Energy bounds for the spin-1 XX chain with period-doubling bonds

An infinite chain has spins Sₙ of length 1 (ħ = 1). A bond of type A adds 0.5 (SˣₙSˣₙ₊₁ + SʸₙSʸₙ₊₁) to H, and one of type B adds SˣₙSˣₙ₊₁ + SʸₙSʸₙ₊₁. Each site adds 0.5 (Sᶻₙ)². The letters are those of the infinite word that A → AB, B → AA generates. Bound the ground-state energy per site, e.

Bounds are rounded outwards (lower ones down, upper ones up). Gaps come from the printed bounds.

The word begins ABAAABABABAAABAAABAAABAB. The letter counts transform by [[1, 2], [1, 0]], with leading eigenvalue 2, so A and B have frequencies 2/3 and 1/3. Counting longer words in the substituted ones gives theirs likewise. Share each term equally among the windows of three spins that hold it. H is the sum of the windows' operators, so e is at least the mean of their lowest levels.

bonds | frequency | operator | lowest level
AA | 1/3 | 0.25 (Sˣ₁Sˣ₂ + Sʸ₁Sʸ₂) + 0.25 (Sˣ₂Sˣ₃ + Sʸ₂Sʸ₃) + (1/6) (Sᶻ₁)² + (1/6) (Sᶻ₂)² + (1/6) (Sᶻ₃)² | −0.4230
AB | 1/3 | 0.25 (Sˣ₁Sˣ₂ + Sʸ₁Sʸ₂) + 0.5 (Sˣ₂Sˣ₃ + Sʸ₂Sʸ₃) + (1/6) (Sᶻ₁)² + (1/6) (Sᶻ₂)² + (1/6) (Sᶻ₃)² | −0.7307
BA | 1/3 | 0.5 (Sˣ₁Sˣ₂ + Sʸ₁Sʸ₂) + 0.25 (Sˣ₂Sˣ₃ + Sʸ₂Sʸ₃) + (1/6) (Sᶻ₁)² + (1/6) (Sᶻ₂)² + (1/6) (Sᶻ₃)² | −0.7307

So e ≥ −0.6282.

On four spins equal shares give −0.5998. Shares may depend on the word, if they still add up along the chain. These optimized and rounded ones do better:

bonds | frequency | operator | lowest level
AAA | 1/6 | 0.1 (Sˣ₁Sˣ₂ + Sʸ₁Sʸ₂) + 0.3 (Sˣ₂Sˣ₃ + Sʸ₂Sʸ₃) + 0.1 (Sˣ₃Sˣ₄ + Sʸ₃Sʸ₄) + 0.25 (Sᶻ₂)² + 0.25 (Sᶻ₃)² | −0.3848
AAB | 1/6 | 0.1 (Sˣ₁Sˣ₂ + Sʸ₁Sʸ₂) + 0.25 (Sˣ₂Sˣ₃ + Sʸ₂Sʸ₃) + 0.25 (Sˣ₃Sˣ₄ + Sʸ₃Sʸ₄) + 0.25 (Sᶻ₂)² + 0.25 (Sᶻ₃)² | −0.4999
ABA | 1/3 | 0.15 (Sˣ₁Sˣ₂ + Sʸ₁Sʸ₂) + 0.5 (Sˣ₂Sˣ₃ + Sʸ₂Sʸ₃) + 0.15 (Sˣ₃Sˣ₄ + Sʸ₃Sʸ₄) + 0.25 (Sᶻ₂)² + 0.25 (Sᶻ₃)² | −0.7273
BAA | 1/6 | 0.25 (Sˣ₁Sˣ₂ + Sʸ₁Sʸ₂) + 0.25 (Sˣ₂Sˣ₃ + Sʸ₂Sʸ₃) + 0.1 (Sˣ₃Sˣ₄ + Sʸ₃Sʸ₄) + 0.25 (Sᶻ₂)² + 0.25 (Sᶻ₃)² | −0.4999
BAB | 1/6 | 0.25 (Sˣ₁Sˣ₂ + Sʸ₁Sʸ₂) + 0.2 (Sˣ₂Sˣ₃ + Sʸ₂Sʸ₃) + 0.25 (Sˣ₃Sˣ₄ + Sʸ₃Sʸ₄) + 0.25 (Sᶻ₂)² + 0.25 (Sᶻ₃)² | −0.6255

So e ≥ −0.5775.

From above, cut the chain into blocks in symmetrized ground states, so that cut bonds average to zero. For example, open blocks have ground energies −0.366 for A, −1.000 for B, −1.053 for AAA, −1.648 for AAB, −1.615 for ABA and −2.248 for BAB. Optimized cuts give e ≤ −0.394 for blocks of up to 2 spins, −0.461 for 4, −0.486 for 6, −0.500 for 8 and −0.506 for 10. With up to six, the main blocks are BAAAB (33% of the spins), BABAB (17%) and AABAA (17%). After 10 substitutions A and B become blocks of 1024 and 1024 spins that tile the chain with the frequencies of A and B. On them, matrix-product states of bond dimension 16 have energies of at most −550.30 and −550.30, so the mean energy over the mean length gives e ≤ −0.537.

In the optimized lower bounds below, each window may pass to the next any operator on their common spins, which can beat the shares printed above. A gap is the distance to −0.537, as a fraction of that bound's depth below the infinite-temperature energy of 1/3.

spins | words | equal shares | gap | optimized | gap | time
3 | 3 | −0.6282 | 10% | −0.608 | 8.2% | 0.2 s
4 | 5 | −0.5998 | 7.2% | −0.577 | 4.6% | 0.7 s
5 | 6 | −0.585 | 5.5% | −0.560 | 2.6% | 8 s

Hence −0.560 ≤ e ≤ −0.537. The lower bound comes from the optimized windows of five spins in this table, by a separate certificate that is not printed.